Casimir bounds for a Heisenberg magnet on an infinite decorated chain of five sites per cell

Site i has spin sᵢ and spin vector Sᵢ (ħ = 1). H is the sum of h over all shifts of the site numbers by multiples of 5. Enclose the ground-state energy per cell, e₀, for
  (a) h = S₁·S₅ + S₁·S₇ + S₂·S₃ + 4S₂·S₄ + S₂·S₅ + S₂·S₈ + S₄·S₈, with spin 1 on sites 1 and 3; 3/2 on site 2; 2 on sites 4 and 5
  (b) h = S₁·S₅ + 3S₁·S₇ + S₂·S₃ + S₂·S₄ + 3S₂·S₅ + S₂·S₈ + 3S₄·S₈, with all spins 1/2

Bounds are rounded outwards (lower ones down, upper ones up). Percentages come from the rounded numbers as printed.

(a) Giving each term its own lowest eigenvalue, e₀ ≥ −36. Larger blocks can do better, and the addition of angular momenta solves some of them. Translates of a term count as the same term.

If the spins of two groups of sites add up to p ≥ q, the scalar product of their spin vectors is at least −q(p + 1). Allowing stars (a site with some of its neighbours), write h as the sum of the left sides in
  S₁·S₅ ≥ −1·3 = −3
  2S₂·S₄ ≥ −2·(3/2)·3 = −9
  S₇·(S₁ + S₈ + S₉ + S₁₀ + S₁₃) ≥ −(3/2)·8 = −12
  S₄·(S₂ + S₈) ≥ −2·(7/2) = −7
The shared terms add up: 2 + 1 + 1 = 4 for S₂·S₄. So e₀ ≥ −31.

Over all pairs of a group with total spin S, Σ Sᵢ·Sⱼ = [S(S+1) − Σ sᵢ(sᵢ+1)]/2. Allowing fully connected groups, write h as the sum of the left sides in
  S₁·S₅ ≥ −3
  2S₂·S₄ ≥ −9
  S₇·(S₁ + S₈ + S₉ + S₁₀) ≥ −(3/2)·7 = −21/2
  S₂·S₄ + S₂·S₈ + S₄·S₈ ≥ (3/4 − 15/4 − 6 − 2)/2 = −11/2
Here 2 + 1 + 1 = 4 for S₂·S₄. So e₀ ≥ −28.

For an upper bound, take the state, repeated every ten sites, with
  S₁ and S₅ coupled to spin 1 up, with scalar product −3 and ⟨S₁ᶻ⟩ = −1/2, ⟨S₅ᶻ⟩ = 3/2
  S₁₀ and S₆ coupled to spin 1 down, with scalar product −3 and ⟨S₆ᶻ⟩ = 1/2, ⟨S₁₀ᶻ⟩ = −3/2
  S₃ + S₄ (spin 3) and S₂ coupled to spin 3/2 up, with scalar product −6 and ⟨S₂ᶻ⟩ = −9/10, ⟨S₃ᶻ⟩ = 4/5, ⟨S₄ᶻ⟩ = 8/5
  S₈ + S₉ (spin 3) and S₇ coupled to spin 3/2 down, with scalar product −6 and ⟨S₇ᶻ⟩ = 9/10, ⟨S₈ᶻ⟩ = −4/5, ⟨S₉ᶻ⟩ = −8/5
The moments follow from a rule: if spins p and q are coupled to total spin S with Sᶻ = S, the first has the mean z component [S(S+1) + p(p+1) − q(q+1)]/(2S + 2). In a group of sites at its largest spin p, Sᵢ acts as sᵢ/p times the group's spin, and an inner bond gives sᵢsⱼ. A bond between separate factors of the state gives ⟨Sᵢᶻ⟩⟨Sⱼᶻ⟩. Two cells give e₀ ≤ [−3 + (−1/2)·(9/10) − 2 + 4·(−4) + (−9/10)·(3/2) + (−9/10)·(−4/5) + (8/5)·(−4/5) − 3 + (1/2)·(−9/10) − 2 + 4·(−4) + (9/10)·(−3/2) + (9/10)·(4/5) + (−8/5)·(4/5)]/2 = −23.36.

Hence −28 ≤ e₀ ≤ −23.36, a gap of 20% of the trial energy's depth below the spectrum's mean (at 0).

(b) Term by term, e₀ ≥ −39/4.

Allowing stars, write h as the sum of the left sides in
  3S₈·S₄ ≥ −3·(1/2)·(3/2) = −9/4
  (1/2)S₁·(S₅ + S₇) ≥ −(1/2)·(1/2)·2 = −1/2
  (3/2)S₇·(S₁ + S₁₀) ≥ −(3/2)·(1/2)·2 = −3/2
  S₇·(S₁ + S₈ + S₉ + S₁₀ + S₁₃) ≥ −(1/2)·(7/2) = −7/4
  (1/2)S₅·(S₁ + S₂) ≥ −1/2
Here 1/2 + 1/2 = 1 for S₁·S₅; 1/2 + 3/2 + 1 = 3 for S₁·S₇; 3/2 + 1 + 1/2 = 3 for S₂·S₅. So e₀ ≥ −13/2 = −6.5.

Allowing fully connected groups, write h as the sum of the left sides in
  2S₈·S₄ ≥ −2·(1/2)·(3/2) = −3/2
  (1/2)S₁·(S₅ + S₇) ≥ −1/2
  (3/2)S₇·(S₁ + S₁₀) ≥ −3/2
  S₇·(S₁ + S₈ + S₁₀) ≥ −(1/2)·(5/2) = −5/4
  (1/2)S₅·(S₁ + S₂) ≥ −1/2
  S₂·S₄ + S₂·S₈ + S₄·S₈ ≥ (3/4 − 3·(3/4))/2 = −3/4
Here 2 + 1 = 3 for S₄·S₈; 1/2 + 1/2 = 1 for S₁·S₅; 1/2 + 3/2 + 1 = 3 for S₁·S₇; 3/2 + 1 + 1/2 = 3 for S₂·S₅. So e₀ ≥ −6.

For an upper bound, take the state, repeated every ten sites, with
  S₁ + S₁₀ (spin 1) and S₇ coupled to spin 1/2 up, with scalar product −1 and ⟨S₁ᶻ⟩ = ⟨S₁₀ᶻ⟩ = 1/3, ⟨S₇ᶻ⟩ = −1/6
  S₆ + S₁₅ (spin 1) and S₁₂ coupled to spin 1/2 down, with scalar product −1 and ⟨S₆ᶻ⟩ = ⟨S₁₅ᶻ⟩ = −1/3, ⟨S₁₂ᶻ⟩ = 1/6
  the singlets S₄·S₈ = S₉·S₁₃ = −3/4
Two cells give e₀ ≤ [(1/3)·(−1/3) + 3·(−1/2) + 3·(−1/2) + 3·(−3/4) + (−1/3)·(1/3) + 3·(−1/2) + 3·(−1/2) + 3·(−3/4)]/2 = −193/36 ≤ −5.3611.

Hence −6 ≤ e₀ ≤ −5.3611, a gap of 12% of the trial energy's depth below the spectrum's mean (at 0).